Electrons at fillings 1/5, 2/5 and 4/7 of graphene's N = 2 Landau level, with softened Coulomb repulsion

Spin-polarized electrons on the infinite plane are confined to graphene's N = 2 Landau level, with ν particles per flux quantum. Lengths are in magnetic lengths ℓ, and energies in e²/ℓ. The Coulomb law is softened over a length 1. The pair potential is v(r) = 1/√(r² + 1), with transform v̂(k) = 2π exp(−k)/k. The level's form factor is F = 1 − (3/4)x + (1/16)x², with x = k². We bound ε, the least interaction energy per particle less the uniform mean field, in this projected model.

Bounds are rounded outwards: lower ones and their terms down, and upper ones (the trial states' energies) up. Gaps and percentages come from the printed numbers.

The guiding centres Rⱼ have a structure factor s = ⟨|Σⱼ exp(ik·Rⱼ)|²⟩/N ≥ 0, averaged over angles and without the mean density's peak. Write x = k² and [f] = ∫s f exp(−x/2) dx. A particle has on average aₘ = 2ν − 2(−1)ᵐ + [Lₘ] ≥ 0 partners of relative angular momentum m, with Laguerre's Lₘ(x). The statistics make aₘ = 0 for even m. Pairs of holes can't be negative in number either, so aₘ ≥ 8 − 4/ν for odd m. With U = (1 − (3/4)x + (1/16)x²)² v̂/(4π), ε = ε₀ + [U]/2, where ε₀ = −½∫U exp(−x/2) dx = −0.21732, rounded down. Since s ≥ 0, any W ≤ U has [W] ≤ [U]. A certificate is a W whose moment the constraints bound from below. Interval arithmetic proves each inequality for all x > 0.

Those are the pair constraints. For three-fermion operators O, ⟨O†O + OO†⟩ ≥ 0 gives matrix conditions on the same unknowns. T2 is for a pair with odd m and a hole with angular momentum j about it, up to some m + j. Its diagonal is aₘ/4 + [ψ] ≥ 1, where ψ = 2(i!/(i + l)!) xˡ Lᵢ⁽ˡ⁾(x)² exp(−x/2), i = min(m, j) and l = |m − j|. T1 is for three particles, up to some total angular momentum, and starts with 3a₁ + a₃ ≥ 16 − 16/(3ν).

ν = 1/5.
W = 0.02959L₀ + 0.01429L₁ + 0.01489L₂ + 0.01216L₃ + 0.00745L₄ + 0.00353L₅ + 0.00125L₆ + 0.00029L₇ = 0.08345 − 0.13753x + 0.15621x²/2 − 0.11241x³/6 + 0.054x⁴/24 − 0.01712x⁵/120 + 0.00328x⁶/720 − 0.00029x⁷/5040 ≤ U

x | 0.5 | 1 | 1.5 | 2 | 5.1 | 7 | 11.5 | 15
U | 0.1431 | 0.0180 | 0.00003 | 0.0054 | 0.0333 | 0.0189 | 0.0020 | 0.0390
W | 0.0320 | 0.0074 | 0.00002 | 0.0026 | 0.0333 | 0.0148 | 0.0016 | −0.0083

So [W] = 0.04582 − 0.1669ν + 0.01429a₁ + 0.01216a₃ + 0.00353a₅ + 0.00029a₇, and ε ≥ −0.21732 + 0.00622 = −0.21110.

ν = 2/5.
W = 0.00503L₀ + 0.00305L₂ + 0.00286L₃ + 0.00105L₄ − 0.00027L₆ = 0.01172 − 0.01726x + 0.01388x²/2 − 0.00166x³/6 − 0.003x⁴/24 + 0.00162x⁵/120 − 0.00027x⁶/720 ≤ U

x | 0.5 | 1 | 1.5 | 2 | 4 | 7.2 | 10 | 15.6
U | 0.1431 | 0.0180 | 0.00003 | 0.0054 | 0.0338 | 0.0171 | 0.0004 | 0.0496
W | 0.0048 | 0.0010 | −0.00002 | 0.0012 | 0.0163 | 0.0170 | −0.0185 | 0.0458

So [W] = 0.012 − 0.02344ν + 0.00286a₃, and ε ≥ −0.21732 + 0.00131 = −0.21601.

ν = 4/7.
W = 0.00464L₀ + 0.00287L₂ + 0.00258L₃ + 0.00094L₄ − 0.00025L₆ = 0.01078 − 0.01574x + 0.0125x²/2 − 0.00134x³/6 − 0.00281x⁴/24 + 0.0015x⁵/120 − 0.00025x⁶/720 ≤ U

x | 0.5 | 1 | 1.5 | 2 | 4 | 7.4 | 10 | 15.5
U | 0.1431 | 0.0180 | 0.00003 | 0.0054 | 0.0338 | 0.0154 | 0.0004 | 0.0478
W | 0.0044 | 0.0010 | −0.00002 | 0.0010 | 0.0149 | 0.0153 | −0.0130 | 0.0469

So [W] = 0.0015 + 0.00258(a₃ − 1), and ε ≥ −0.21732 + 0.00075 = −0.21657.

Upper bounds come from Hartree–Fock states. Uniform occupation gives νε₀, and each density wave adds its direct energy less its exchange.

State | ν = 1/5 | ν = 2/5 | ν = 4/7
uniform occupation | −0.0434 | −0.0869 | −0.1241
stripes | −0.1751 (period 6) | −0.1942 (period 5.6) | −0.2011 (period 5.6)
triangular Wigner crystal | −0.1967 | −0.1951 | −0.2008 (of holes)
triangular crystal of 2-particle bubbles | −0.1767 | −0.2004 | −0.2047 (of holes)
triangular crystal of 3-particle bubbles | −0.1354 | −0.1960 | −0.2029 (of holes)
triangular crystal of 4-particle bubbles | – | −0.1843 | −0.1962 (of holes)

Optimized lower bounds follow, first from the pair constraints up to a given m, and last with one group of them left out.

Constraints | ν = 1/5 | ν = 2/5 | ν = 4/7 | Time
s ≥ 0 alone | −0.2174 | −0.2174 | −0.2174 | –
m ≤ 1 | −0.2174 | −0.2174 | −0.2174 | 0.06 s
m ≤ 3 | −0.2159 | −0.2170 | −0.2172 | 0.07 s
m ≤ 5 | −0.2121 | −0.2162 | −0.2168 | 0.1 s
m ≤ 7 | −0.2111 | −0.2160 | −0.2166 | 0.08 s
m ≤ 11 | −0.2111 | −0.2160 | −0.2166 | 0.2 s
m ≤ 15 | −0.2109 | −0.2159 | −0.2165 | 0.2 s
m ≤ 19 | −0.2108 | −0.2158 | −0.2165 | 0.2 s
pairs and T1 to 15 | −0.2108 | −0.2149 | −0.2153 | 0.3 s
pairs and T2 to 4 | −0.2108 | −0.2156 | −0.2162 | 0.2 s
pairs and T2 to 10 | −0.2104 | −0.2138 | −0.2148 | 0.6 s
pairs and T1 to 15 and T2 to 16 | −0.2093 | −0.2124 | −0.2138 | 1.3 s
m ≤ 19 without the statistics' zeros | −0.2109 | −0.2161 | −0.2168 | –
m ≤ 19 without aₘ ≥ 0 | −0.2173 | −0.2173 | −0.2165 | –
m ≤ 19 without hole pairs | – | – | −0.2173 | –

With gaps relative to the best trial state's gain over uniform occupation:
At ν = 1/5, −0.2093 ≤ ε ≤ −0.1967 (8.2%); T1 and T2 close 11% of the gap that pairs leave.
At ν = 2/5, −0.2124 ≤ ε ≤ −0.2004 (11%); T1 and T2 close 22% of the gap that pairs leave.
At ν = 4/7, −0.2138 ≤ ε ≤ −0.2047 (11%); T1 and T2 close 23% of the gap that pairs leave.

The first amplitudes at the relaxations' optima are uncertified, and 0 means under 0.0005.

m | 1 | 3 | 5 | 7
pseudopotential Vₘ | 0.339 | 0.277 | 0.226 | 0.192
ν = 1/5: aₘ with pair constraints | 0 | 0 | 0 | 0.83
with T1 and T2 | 0 | 0 | 0.37 | 1.04
in the best trial state | 0.01 | 0.17 | 0.71 | 1.38
ν = 2/5: aₘ with pair constraints | 1.30 | 0 | 0.89 | 5.19
with T1 and T2 | 1.25 | 0.25 | 1.97 | 1.55
in the best trial state | 1.14 | 0.86 | 1.67 | 2.07
ν = 4/7: aₘ with pair constraints | 2.10 | 1.00 | 2.02 | 4.72
with T1 and T2 | 2.04 | 1.32 | 2.55 | 2.25
in the best trial state | 1.91 | 1.82 | 2.41 | 2.66